The monomer–dimer gas on a two-dimensional net with coordination 4 and 6

The infinite net has sites A, B and C in each cell (r₁,r₂). The bonds are A–A(0,1), A–B(1,0), A–B(1,−1), A–C, A–C(0,−1), B–C, B–C(0,−1) and their translates, where a bare letter means cell 0. Dimers cover bonds, no two sharing a site, with activity z = 2. Bound the pressure p = lim (ln Z)/N per site.

Bounds are rounded outwards (lower ones down, upper ones up). Gaps and percentages come from the printed numbers.

By Heilmann–Lieb the matching polynomial's roots are real, with squares x ≤ 4(6 − 1) = 20. So p is the mean of g(x) = ½ ln(1 + 2x), whose derivatives alternate in sign. By Godsil, ⟨xᵏ⟩ counts closed walks of length 2k on the tree of self-avoiding paths.

From A, the paths of 1, 2, … steps number 6, 22, 70, 246, 850, and the closed walks of 2, 4, … steps 6, 6² + 2×5 + 4×3 = 58, 6³ + 2×6×22 + 2×5² + 4×3² + 70 = 636, then 7410 and 89548.
From B or C, the paths of 1, 2, … steps number 4, 16, 62, 206, 694, and the closed walks of 2, 4, … steps 4, 4² + 2×5 + 2×3 = 32, 4³ + 2×4×16 + 2×5² + 2×3² + 62 = 322, then 3600 and 42598.
With two rings of 3 bonds per cell, the mean first departs from that on the tree of all non-reversing paths at k = 3: 1292/3 − 6×2/3 = 1280/3.

For k = 0, 1, …, the moments mₖ = ⟨xᵏ⟩ begin 1, 14/3, 122/3, 1280/3, 4870, 58248, 2152892/3, 27074992/3. The means of (20 − x)xᵏ begin 46/3, 158/3, 1160/3, 10990/3, 39152, 1341988/3.

A Gauss, Radau or Lobatto rule replaces the spectrum by a few weighted nodes with the same moments up to order K, fixing none, one or both ends of x's range as nodes. The others are the roots of a polynomial that is orthogonal under the weight which vanishes at those ends. The rule integrates a Hermite interpolant of g, whose remainder has one sign, so rules with a node at 0 give lower bounds and the others upper bounds.
K = 1: Lobatto gives (23/30) g(0) + (7/30) g(20), so p ≥ 0.433.
   Gauss gives g(14/3), so p ≤ 1.168.
K = 2: Radau gives (85/183) g(0) + (98/183) g(61/7), so p ≥ 0.780.
   Radau gives 0.9256 g(79/23) + (85/1143) g(20) ≈ 0.955 + 0.138, so p ≤ 1.093.
K = 3: Lobatto gives 0.4080 g(0) + 0.56671 g(580/79) + 0.02530 g(20) ≈ 0 + 0.77997 + 0.04698, so p ≥ 0.826.
   Gauss, from the roots of 85x² − 1066x + 1518, gives 0.6731 g(1.638) + 0.3269 g(10.90) ≈ 0.4890 + 0.5111, so p ≤ 1.001.
K = 4: Radau, from the roots of 759x² − 12095x + 36005, gives 0.2896 g(0) + 0.4792 g(3.962) + 0.2312 g(11.97) ≈ 0 + 0.524 + 0.372, so p ≥ 0.896.
   Radau, from the roots of 7099x² − 80565x + 97705, gives 0.6265 g(1.381) + 0.3656 g(9.968) + 0.007864 g(20) ≈ 0.415 + 0.556 + 0.015, so p ≤ 0.986.
K = 5: Lobatto, from the roots of 97705x² − 1452412x + 3867215, gives 0.2661 g(0) + 0.4691 g(3.475) + 0.2624 g(11.39) + 0.002409 g(20) ≈ 0 + 0.486 + 0.416 + 0.004, so p ≥ 0.906.
   Gauss, from the roots of 31283x³ − 611010x² + 2894887x − 2009146, gives 0.4893 g(0.8349) + 0.3351 g(6.114) + 0.1756 g(12.58) ≈ 0.240 + 0.433 + 0.287, so p ≤ 0.960.

Gaps are relative to the last row's midpoint, p ≈ 0.938, and some odd K are skipped.
K | p ≥ | p ≤ | gap/p
6 | 0.924 | 0.955 | 3.3%
7 | 0.927 | 0.946 | 2.0%
8 | 0.932 | 0.945 | 1.4%
10 | 0.9360 | 0.9406 | 0.49%
12 | 0.9372 | 0.9391 | 0.20%
13 | 0.9374 | 0.9386 | 0.13%
These rules and 13 exact moments took 1 s. The Mayer series begins 14/3 − 122/3 + 5120/9 − 9740 ≈ −9207, with growing terms. Over a range of z, K = 8 gives:
z | p ≥ | p ≤
1/2 | 0.49195 | 0.49240
1 | 0.6966 | 0.6996
2 | 0.932 | 0.945
4 | 1.191 | 1.223
8 | 1.464 | 1.527
20 | 1.836 | 1.955

The covered share of the sites is ρ = ⟨zx/(1 + zx)⟩. Its derivatives in x alternate too, and the rules without the top node are Padé approximants. These are the first few.
ρ ≤ 14z/(3 + 14z) ≤ 0.9033
ρ ≥ 98z/(21 + 183z) ≥ 0.5064
ρ ≤ (1190z + 4554z²)/(255 + 3198z + 4554z²) ≤ 0.8283
ρ ≥ (10626z + 76732z²)/(2277 + 36285z + 108015z²) ≥ 0.6474
ρ ≤ (437962z + 4737614z² + 6027438z³)/(93849 + 1833030z + 8684661z² + 6027438z³) ≤ 0.7847
K = 13 gives 0.7332 ≤ ρ ≤ 0.7393. The Bethe approximation, which ignores rings, gives p ≈ 0.9388, and that lies 0.021% of p above the upper bound.